Intermediate Hamiltonians for a donor with a Gaussian central cell

In the continuum in three dimensions, H = −½∇² + V(r) in atomic units, with V(r) = −1/r − 0.5e^(−4r²). Bound the lowest level E with ℓ = 0 and with ℓ = 1, by splitting off a solvable Coulomb Hamiltonian H₀ and projecting the rest on N functions. Errors, in brackets, are relative to the binding energy.

Bounds are rounded outwards (lower ones down, upper ones up), and the Sturmians' κ and Z in the safe direction. Errors come from the printed numbers.

Write H = H₀ + W with W > 0. By Cauchy–Schwarz, W ≥ Σ|i⟩(B⁻¹)ᵢⱼ⟨j| for any N functions, where Bᵢⱼ = ⟨i|1/W|j⟩. Bazley takes H₀'s lowest eigenstates, so the levels are bounded below by those of an N×N matrix, but capped at the first level of H₀ that is left out. Ritz's upper bound uses ⟨i|W|j⟩ in place of B⁻¹. Integrals and eigenvalues are enclosed in interval arithmetic, and errors are measured from the middle of a validated node count's interval. The tables give that matrix's lowest eigenvalue, the cap, and the resulting bounds.

For ℓ = 0, −0.5436100 < E < −0.5436099, and the next level is between −0.12979 and −0.12978. The base potential −1.2/r leaves W = 0.2/r − 0.5e^(−4r²). H₀'s levels begin −0.72, −0.18 and −0.08, and its first two reduced radial functions are r e^(−6r/5) and (1 − 3r/5)r e^(−3r/5). In the first, ⟨1/W⟩ ≈ 6.79143, whose inverse 0.147244 replaces ⟨W⟩ ≈ 0.182650. For N = 2, with normalized functions, B ≈ [[6.79143, −2.15396], [−2.15396, 25.0563]] and B⁻¹ ≈ [[0.151371, 0.0130126], [0.0130126, 0.0410287]].
N | matrix's lowest | cap | lower | Ritz | lower, next level
1 | −0.5728 | −0.18 | −0.573 (5.4%) | −0.5373 (1.2%) | −0.180 (39%)
2 | −0.56902 | −0.08 | −0.570 (4.9%) | −0.5396 (0.74%) | −0.1386 (6.8%)
3 | −0.5681 | −0.045 | −0.569 (4.7%) | −0.5401 (0.65%) | −0.1371 (5.6%)
4 | −0.5677 | −0.0288 | −0.568 (4.5%) | −0.5402 (0.63%) | −0.1366 (5.3%)
6 | −0.5674 | −18/1225 | −0.568 (4.5%) | −0.5404 (0.59%) | −0.1363 (5.0%)

Bound Coulomb states are not complete, but the Sturmians Sₙ, which are r e^(−κr) times Laguerre polynomials orthonormal in the weight 1/r, are. With a base −Z/r, they make H₀ + ½κ² diagonal, with entries κ(n + 1) − Z for n = 0, 1, …. Projecting W on Sₙ/r then proves E ≥ −½κ² if that diagonal plus B⁻¹ is positive, and no omitted entry is negative. Any Z ≥ 1.2 keeps W positive, and Z is taken about as large as the omitted entries allow. The Ritz column uses its own κ, at which −½κ² is its result. For N = 1, κ = 1.04325 and Z = 2.08 give the entries −1.03675 and 0.0065, and B⁻¹ ≈ 1.03675032 lifts the first to 3.2×10⁻⁷. For N = 2, κ = 1.04287 and Z = 3.1 give the entries −2.05713, −1.01426 and 0.02861. Then B ≈ [[0.486008947, 0.00725685690], [0.00725685690, 0.482478935]], and the sum [[0.000907488, −0.0309545], [−0.0309545, 1.05883]] has determinant 2.7×10⁻⁶.
N | κ | Z | lower | Sturmian Ritz | time
1 | 1.04325 | 2.08 | −0.54419 (0.11%) | −0.5423 (0.24%) | 80 ms
2 | 1.04287 | 3.1 | −0.54379 (0.033%) | −0.54338 (0.042%) | 0.2 s
3 | 1.042787 | 4.1 | −0.543703 (0.017%) | −0.543533 (0.014%) | 0.3 s
4 | 1.042747 | 5.2 | −0.543661 (0.0094%) | −0.543542 (0.012%) | 0.4 s
6 | 1.042713 | 7.2 | −0.543626 (0.0030%) | −0.543557 (0.0097%) | 0.7 s
From below, one Sturmian beats the best result with six bound states.

For ℓ = 1, −0.125215870 < E < −0.125215869, and the next level is between −0.05564 and −0.05563. With the base −1.2/r, H₀'s levels begin −0.18, −0.08 and −0.045, and its first two reduced radial functions are r²e^(−3r/5) and (1 − r/5)r²e^(−2r/5). In the first, ⟨1/W⟩ ≈ 20.8409, whose inverse 0.0479826 replaces ⟨W⟩ ≈ 0.0595451. For N = 2, with normalized functions, B ≈ [[20.8409, −7.36840], [−7.36840, 52.0859]] and B⁻¹ ≈ [[0.0505088, 0.00714530], [0.00714530, 0.0202099]].
N | matrix's lowest | cap | lower | Ritz | lower, next level
1 | −0.13202 | −0.08 | −0.1321 (5.5%) | −0.1204 (3.8%) | −0.0800 (44%)
2 | −0.13022 | −0.045 | −0.1303 (4.1%) | −0.1234 (1.5%) | −0.0591 (6.2%)
3 | −0.12970 | −0.0288 | −0.1297 (3.6%) | −0.1238 (1.1%) | −0.0583 (4.8%)
4 | −0.12946 | −0.02 | −0.1295 (3.4%) | −0.1240 (0.97%) | −0.0580 (4.3%)
6 | −0.12926 | −9/800 | −0.1293 (3.3%) | −0.1241 (0.89%) | −0.0578 (3.9%)

The deeper base −4/r, tuned for N = 6, has the levels −2, −8/9 and −0.5. In its lowest state, ⟨1/W⟩ ≈ 0.417978, whose inverse 2.39247 replaces ⟨W⟩ ≈ 2.96670. For N = 2, with normalized functions, B ≈ [[0.417978, −0.146811], [−0.146811, 1.04199]] and B⁻¹ ≈ [[2.51703, 0.354637], [0.354637, 1.00967]].
N | matrix's lowest | cap | lower | Ritz | lower, next level
1 | 0.3925 | −8/9 | −0.889 (610%) | 0.97 (875%) | −0.889 (1500%)
2 | −0.0873 | −0.5 | −0.500 (299%) | −0.066 (47%) | −0.500 (799%)
3 | −0.12390 | −0.32 | −0.320 (156%) | −0.1221 (2.5%) | −0.320 (475%)
4 | −0.125416 | −2/9 | −0.223 (78%) | −0.12498 (0.19%) | −0.223 (301%)
6 | −0.125424 | −1/8 | −0.12543 (0.17%) | −0.12499 (0.18%) | −0.1250 (125%)
The cap sets the lower bound on E at N = 1, 2, 3 and 4.

With Sturmians, the entries are κ(n + 2) − Z. For N = 1, κ = 0.500475 and Z = 1.5 give the entries −0.49905 and 0.001425, and B⁻¹ ≈ 0.49905071 lifts the first to 7.1×10⁻⁷. For N = 2, κ = 0.500447 and Z = 2 give the entries −0.999106, −0.498659 and 0.001788. Then B ≈ [[1.00089187, 0.00147680495], [0.00147680495, 1.00245736]], and the sum [[5.10×10⁻⁶, −0.00147], [−0.00147, 0.499]] has determinant 3.8×10⁻⁷.
N | κ | Z | lower | Sturmian Ritz | time
1 | 0.500475 | 1.5 | −0.125238 (0.018%) | −0.1252100 (0.0047%) | 70 ms
2 | 0.500447 | 2 | −0.1252236 (0.0062%) | −0.1252114 (0.0036%) | 0.2 s
3 | 0.5004389 | 2.5 | −0.1252196 (0.0030%) | −0.1252122 (0.0029%) | 0.3 s
4 | 0.5004356 | 3 | −0.1252179 (0.0016%) | −0.1252130 (0.0023%) | 0.4 s
6 | 0.500433 | 4 | −0.12521660 (0.00058%) | −0.1252142 (0.0013%) | 0.7 s
From below, one Sturmian beats the best result with six bound states.